Which of P, Q, G, T1 and T2 are needed: 11 electrons in 8 orbitals of CH₃O···H···SH with H1 0.97 Å from O and 2.62 Å from S

The reacting complex CH₃O···H···SH, with H1 0.97 Å from O and 2.62 Å from S, in a straight line. Its heavy atoms lie in the xy plane. Bond lengths in Å: O–C 1.41. We keep 11 electrons in 8 localized ROHF/cc-pVDZ orbitals of the doublet, and freeze the other 24. Filled in the mean field: 1 = σ(O–C), 2 = σ(H1–O), 3 = sp(O), 4 = pz(O), 5 = p(S). Half filled: 6 = pz(S). Empty: 7 = σ*(O–C), 8 = σ*(H1–O).

H = Σ h_pq E_pq + ½ Σ (pq|rs)(E_pq E_rs − δ_qr E_ps), where E_pq = a_p†a_q + b_p†b_q, and a and b annihilate up and down electrons. Our bounds are for this finite model, defined by these rounded integrals, with h_pq = h_qp, (pq|rs) = (qp|rs) = (rs|pq) and all others zero. Repulsion integrals under 15 were replaced by their mean field. All energies are in millihartree.
h11 = −5584, h22 = −5782, h33 = −5657, h44 = −5466, h55 = −2547, h66 = −2458, h77 = −4064, h88 = −4298, h12 = −297, h13 = −274, h15 = 2, h17 = −993, h18 = −6, h23 = −276, h25 = −22, h27 = −27, h28 = 879, h35 = 6, h37 = 11, h38 = −30, h46 = −1, h58 = −201, h78 = −52
(11|11) = 819, (11|22) = 556, (11|33) = 584, (11|44) = 635, (11|55) = 146, (11|66) = 137, (11|77) = 691, (11|88) = 481, (22|22) = 853, (22|33) = 589, (22|44) = 647, (22|55) = 187, (22|66) = 169, (22|77) = 486, (22|88) = 710, (33|33) = 887, (33|44) = 707, (33|55) = 147, (33|66) = 137, (33|77) = 523, (33|88) = 528, (44|44) = 758, (44|55) = 154, (44|66) = 144, (44|77) = 547, (44|88) = 551, (55|55) = 466, (55|66) = 420, (55|77) = 139, (55|88) = 212, (66|66) = 478, (66|77) = 131, (66|88) = 190, (77|77) = 659, (77|88) = 426, (88|88) = 675
(12|12) = 32, (13|13) = 35, (14|14) = 55, (17|17) = 177, (18|18) = 21, (23|23) = 33, (24|24) = 58, (27|27) = 22, (28|28) = 177, (34|34) = 90, (37|37) = 36, (38|38) = 38, (47|47) = 25, (48|48) = 24, (56|56) = 26, (78|78) = 16
(11|12) = 39, (11|13) = 36, (11|17) = 96, (11|23) = −20, (11|27) = 33, (11|28) = −136, (11|37) = 49, (11|38) = 34, (11|58) = 27, (22|12) = 35, (22|13) = −21, (22|17) = 147, (22|18) = −25, (22|23) = 31, (22|28) = −95, (22|37) = −33, (22|38) = −50, (22|58) = 41, (33|12) = −19, (33|13) = 30, (33|17) = 171, (33|18) = 41, (33|23) = 30, (33|27) = −32, (33|28) = −166, (33|37) = −18, (33|38) = 23, (33|58) = 30, (33|78) = 52, (44|12) = 25, (44|13) = 29, (44|17) = 169, (44|23) = 28, (44|28) = −165, (44|58) = 31, (44|78) = 20, (55|28) = 27, (55|58) = −30, (66|28) = 22, (66|58) = −28, (77|12) = 21, (77|13) = 18, (77|17) = 28, (77|27) = 24, (77|28) = −116, (77|37) = 40, (77|38) = 22, (77|58) = 23, (77|78) = 16, (88|12) = 15, (88|17) = 122, (88|18) = −18, (88|28) = −20, (88|37) = −20, (88|38) = −42, (88|58) = 40
(12|18) = −19, (12|27) = 22, (12|78) = −16, (13|17) = 23, (13|23) = −17, (13|37) = 27, (13|38) = 26, (14|24) = 27, (14|34) = 37, (14|47) = 29, (17|28) = −69, (18|27) = −15, (18|78) = 16, (23|27) = −15, (23|28) = −24, (23|37) = −24, (23|38) = −25, (24|34) = 39, (24|48) = −29, (27|78) = −15, (34|47) = 17, (34|48) = −17, (37|38) = 24

We want the energy E of the lowest doublet to within 0.3. In which order should the standard conditions be added, and which make others redundant? The variational 2-RDM (two-electron reduced density matrix) lower bound, or bootstrap, is a semidefinite program. Its unknowns are the one- and two-body moments (expectation values), and it minimizes ⟨H⟩ under conditions that the true state meets. The moments that it finds, the minimizer, need not be those of any state. They can be taken real, and averaged over spin rotations and the changes of orbitals' signs that leave H unchanged. For an open shell, averaging over rotations makes the program smaller but the bound weaker. They obey the sum rules ⟨N⟩ = 11, ⟨E_pq N⟩ = 11⟨E_pq⟩ and ⟨S²⟩ = ¾. The usual conditions are ⟨O†O⟩ ≥ 0 for every O that removes two electrons (the P condition), adds two (Q) or moves one (G), and each splits into a singlet and a triplet block by the spin of O. We start with G alone. We leave aside doublet T2, which is by far the largest block. At each step we try several further conditions, and keep the cheapest that meets the target, or else the cheapest that gains at least three quarters as much as the best.

For orbital 1, say, α1 = a1†a1, β1 = b1†b1, α1′ = 1 − α1, n1 = E11, m1 = 2 − n1, q1 = n1 − 1, S1 is its spin, and z1, s1 and d1 project on zero, single and double occupation. A configuration lists the number of electrons in each orbital. The upper bound comes from a trial state, here the lowest doublet eigenvector, at −29996.618. Its main configurations, with their weights rounded down, are 22222100 98.0%, 02222120 0.74%, 20222102 0.73%, 11222111 0.21%, 21122102 0.04%, 22022102 0.03%. Numbers are computed in floating point unless they are called proved. Proved bounds are rounded outwards. Unproved energies and gains can be off by 1 in their last digit, as we round them so that they add up. Working uses the printed numbers, an expectation value given without working uses the unrounded moments, and a 0 may be a small number rounded.

Step 1. G alone gives −30044.777, which leaves a gap of 48.159. We show a few of the moments, rounded, in units of 10⁻³. We mostly pick ones that differ a lot from the trial state's, or that a test below depends on.
moment | meaning | trial state | minimizer
m5 | holes in p(S) | 0 | 387
q6 | excess electrons in pz(S) | 0 | 528
s6 | pz(S) singly occupied | 1000 | 720
m1n7 | holes in σ(O–C) times electrons in σ*(O–C) | 33 | 51
S4·S6 | spin correlation of pz(O) and pz(S) | 0 | −163
E65² | a pair from p(S) to pz(S) | 0 | −335
E71² | a pair from σ(O–C) to σ*(O–C) | −172 | −219
Against the trial state, the minimizer changes the terms of H that move no electrons by +9.29. Among the others, it saves most on moving a pair from p(S) to pz(S) (−8.71), then a pair from σ(O–C) to σ*(O–C) (−8.18), then a pair from σ(H1–O) to σ*(H1–O) (−8.14).

To find the numbered tests, we scan thousands of simple inequalities at the minimizer, and pick a few that it breaks, favouring short ones with a large estimated gain.

(1) This tests a diagonal element of Q on pz(S), with u = a6†b6†.
⟨u†u⟩ = ⟨α6′β6′⟩ = ⟨1 − α6 − β6 + α6β6⟩ = 1000 − 764 − 764 + 404 = −124, which is impossible. The trial state gives 0.

(2) X = q6 + n7 − m1, the electrons in σ(O–C), pz(S) and σ*(O–C) less 3, takes integer values, so X² ≥ X.
⟨X⟩ = ⟨q6 + n7 − m1⟩ = 528 + 34 − 23 = 539
⟨X²⟩ = ⟨1 + m1 + n7 + 2 z1 − s6 + 2 d7 − 2 m1q6 − 2 m1n7 + 2 q6n7⟩ = 1000 + 23 + 34 + 2(10) − 720 + 2(16) − 2(16) − 2(51) + 2(24) = 303
⟨½X(X − 1)⟩ = ½(303) − ½(539) = −118, which is impossible. The trial state gives 0.9.

Erdahl's T1 condition is ⟨O†O + OO†⟩ ≥ 0 for any sum O of products of three annihilators. The three-body terms cancel. T2 is like T1, but for products of a creator followed by two annihilators. Doublet or quartet limits O to that spin.
A condition's cost is its number of Lagrange multipliers: one for an equation or inequality, and r(r + 1)/2 for each spin block with r rows, which makes 6304 for P, Q and G. Its least eigenvalue is that of its matrix at the current minimizer, in the moments' units, with a row for each distinct product of operators. Its gain is the rise in the bound when we add it and solve again.
condition | cost | least eigenvalue | gain
singlet P | 666 | −36 | 4.429
triplet P | 406 | 2.8 | 0.000
singlet Q | 666 | −307 | 43.121
triplet Q | 406 | −38 | 3.834
doublet T1 | 14196 | −297 | 38.731
quartet T1 | 1596 | −27 | 0.679
quartet T2 | 25200 | −70 | 18.765
We keep singlet Q, and the gap falls to 5.038.

Step 2. The unit is now 10⁻⁴.
moment | meaning | trial state | minimizer
q6 | excess electrons in pz(S) | 0 | 485
s6 | pz(S) singly occupied | 10000 | 9514
m3m4 | holes in sp(O) times holes in pz(O) | 0 | −61
S2·S7 | spin correlation of σ(H1–O) and σ*(O–C) | 5 | 13
E82² | a pair from σ(H1–O) to σ*(H1–O) | −1717 | −1816

(3) The spin of σ(H1–O) can couple to σ*(O–C) only while that holds one electron, and S2·S7 is −¾ in a singlet and ¼ in a triplet. So S2·S7 ≤ ¼ s7.
⟨¼ s7 − S2·S7⟩ = ¼(24) − 13 = −7, which is impossible. The trial state gives 1.8.

(4) This tests the spins and occupations of sp(O) and pz(O) with the Q operators u = a3†b4† and v = b3†a4†.
⟨u†u⟩ = ⟨α3′β4′⟩ = −10, which is already impossible
⟨v†v⟩ = ⟨β3′α4′⟩ = −10, which is already impossible
⟨u†v⟩ = ⟨−a3†b4†b3a4⟩ = −10
For O = u + v, ⟨O†O⟩ = −10 + (−10) + 2(−10) = −40, which is impossible. The trial state gives 0.

condition | cost | least eigenvalue | gain
singlet P | 666 | −88 | 1.289
triplet P | 406 | −9.1 | 0.117
triplet Q | 406 | −56 | 1.596
doublet T1 | 14196 | −85 | 3.325
quartet T1 | 1596 | −36 | 0.700
quartet T2 | 25200 | −50 | 2.898
The last addition has raised the gain of triplet P from 0.000 to 0.117. We keep doublet T1, and the gap falls to 1.713.

Step 3. The unit is now 10⁻⁵.
moment | meaning | trial state | minimizer
d8 | σ*(H1–O) doubly occupied | 861 | 964
q6 | excess electrons in pz(S) | 1 | 3014
s6 | pz(S) singly occupied | 99999 | 96984
E82² | a pair from σ(H1–O) to σ*(H1–O) | −17171 | −17533
E32m4 | an electron from σ(H1–O) to sp(O), times holes in pz(O) | 0 | −165

(5) This tests the spins and occupations of σ(O–C), σ(H1–O) and σ*(H1–O) with the T2 operators u = b8†a2a8 and v = b1†a1a2, writing (u,v) for ⟨u†v + vu†⟩.
(u,u) = ⟨α2α8β8′ + α2′α8′β8⟩ = ⟨α8 − α2′α8 + α2′β8 − α8β8⟩ = 1061 − 917 + 825 − 964 = 5
(v,v) = ⟨α1β1′α2 + α1′β1α2′⟩ = ⟨β1′ − α1′β1′ + α1′α2′ − β1′α2′⟩ = 919 − 788 + 63 − 137 = 57
(u,v) = ⟨a1†b8†b1a8⟩ = −69
For O = 2u + v, (O,O) = 4(5) + 57 + 4(−69) = −199, which is impossible. The trial state gives 95.

(6) This tests the amplitude for moving an electron from σ(H1–O) to sp(O) with the Q operators u = b2†b4† and v = b3†b4†.
⟨u†u⟩ = ⟨β2′β4′⟩ = −30, which is already impossible
⟨v†v⟩ = ⟨β3′β4′⟩ = −51, which is already impossible
⟨u†v⟩ = ⟨−b3†b2β4′⟩ = 55
For O = u − v, ⟨O†O⟩ = −30 + (−51) − 2(55) = −191, which is impossible. The trial state gives 0.3.

condition | cost | least eigenvalue | gain
singlet P | 666 | 21 | 0.000
triplet P | 406 | 90 | 0.000
triplet Q | 406 | −122 | 0.300
quartet T1 | 1596 | −31 | 0.023
quartet T2 | 25200 | −113 | 1.089
The last addition has cut the gain of singlet P from 1.289 to 0.000. We keep quartet T2, and the gap falls to 0.624.

Step 4.
moment | meaning | trial state | minimizer
q6 | excess electrons in pz(S) | 1 | 2413
s6 | pz(S) singly occupied | 99999 | 97585
m5n8 | holes in p(S) times electrons in σ*(H1–O) | 1 | 2006
m5q6 | holes in p(S) times excess electrons in pz(S) | 0 | 2227
E82² | a pair from σ(H1–O) to σ*(H1–O) | −17171 | −17426
Against the trial state, the minimizer changes the terms of H that move no electrons by +1.73. Among the others, it saves most on moving a pair from σ(H1–O) to σ*(H1–O) (−0.45), then an electron from p(S) to σ*(H1–O) (−0.32), then a pair from σ(O–C) to σ*(O–C) (−0.25).

(7) This tests the amplitude for moving an electron from σ(H1–O) to sp(O) with the T1 operators u = a2a5a8 and v = a3a5a8.
(u,u) = ⟨α2α5α8 + α2′α5′α8′⟩ = ⟨α8 + α2′α5′ − α2′α8 − α5′α8⟩ = 1024 + 400 − 906 − 520 = −2, which is already impossible
(v,v) = ⟨α3α5α8 + α3′α5′α8′⟩ = ⟨α8 + α3′α5′ − α3′α8 − α5′α8⟩ = 1024 + 77 − 89 − 520 = 492
(u,v) = ⟨−a3†a2α5′ + a3†a2α8⟩ = −46 + 168 = 122
For O = 4u − v, (O,O) = 16(−2) + 492 − 8(122) = −516, which is impossible. The trial state gives 1437.

(8) This tests the spins and occupations of p(S) and pz(S) with the Q operators u = a5†b6† and v = b5†a6†.
⟨u†u⟩ = ⟨α5′β6′⟩ = ⟨α5′ − α5′β6⟩ = 1045 − 1068 = −23, which is already impossible
⟨v†v⟩ = ⟨β5′α6′⟩ = ⟨β5′ − β5′α6⟩ = 1045 − 1068 = −23, which is already impossible
⟨u†v⟩ = ⟨−a5†b6†b5a6⟩ = −23
For O = u + v, ⟨O†O⟩ = −23 + (−23) + 2(−23) = −92, which is impossible. The trial state gives 0.4.

condition | cost | least eigenvalue | gain
singlet P | 666 | −13 | 0.031
triplet P | 406 | 60 | 0.000
triplet Q | 406 | −49 | 0.084
quartet T1 | 1596 | −35 | 0.003
The last addition has raised the gain of singlet P from 0.000 to 0.031. We keep triplet Q, and the gap falls to 0.540.

In one more step we solve with 3 conditions, but the one that we would keep narrows the gap by under 1%. We stop without it.

The bound falls short of the target.

T2′ extends T2 by letting each of its two squares add its own single annihilators, on any of the same orbitals, to O.
We are left with singlet G, triplet G, singlet Q, doublet T1, quartet T2 and triplet Q, which cost 44628 and leave 0.540. For comparison, P, Q and G leave 2.467, and all nine blocks leave 0.537. Adding all of T2′ to those, at a cost of 164856, would leave 0.018.

For the member of the multiplet with Sz = S, which S₊ annihilates, instead of the average over rotations, P, Q and G alone would cost 18200 and leave an energy gap of 1.889.

For the conditions that we kept, the Lagrange multipliers write H as a constant plus terms with nonnegative expectation values (a sum-of-squares certificate, too long to print). Rounding them and the trial state, checking in exact arithmetic and rounding the result outwards proves −29997.159 ≤ E ≤ −29996.618.
Evaluating the certificate in the trial state shows where the remaining gap is, rounded so as to add up: 0.192 in singlet G, 0.027 in triplet G, 0.032 in singlet Q, 0.150 in doublet T1, 0.134 in quartet T2 and 0.005 in triplet Q.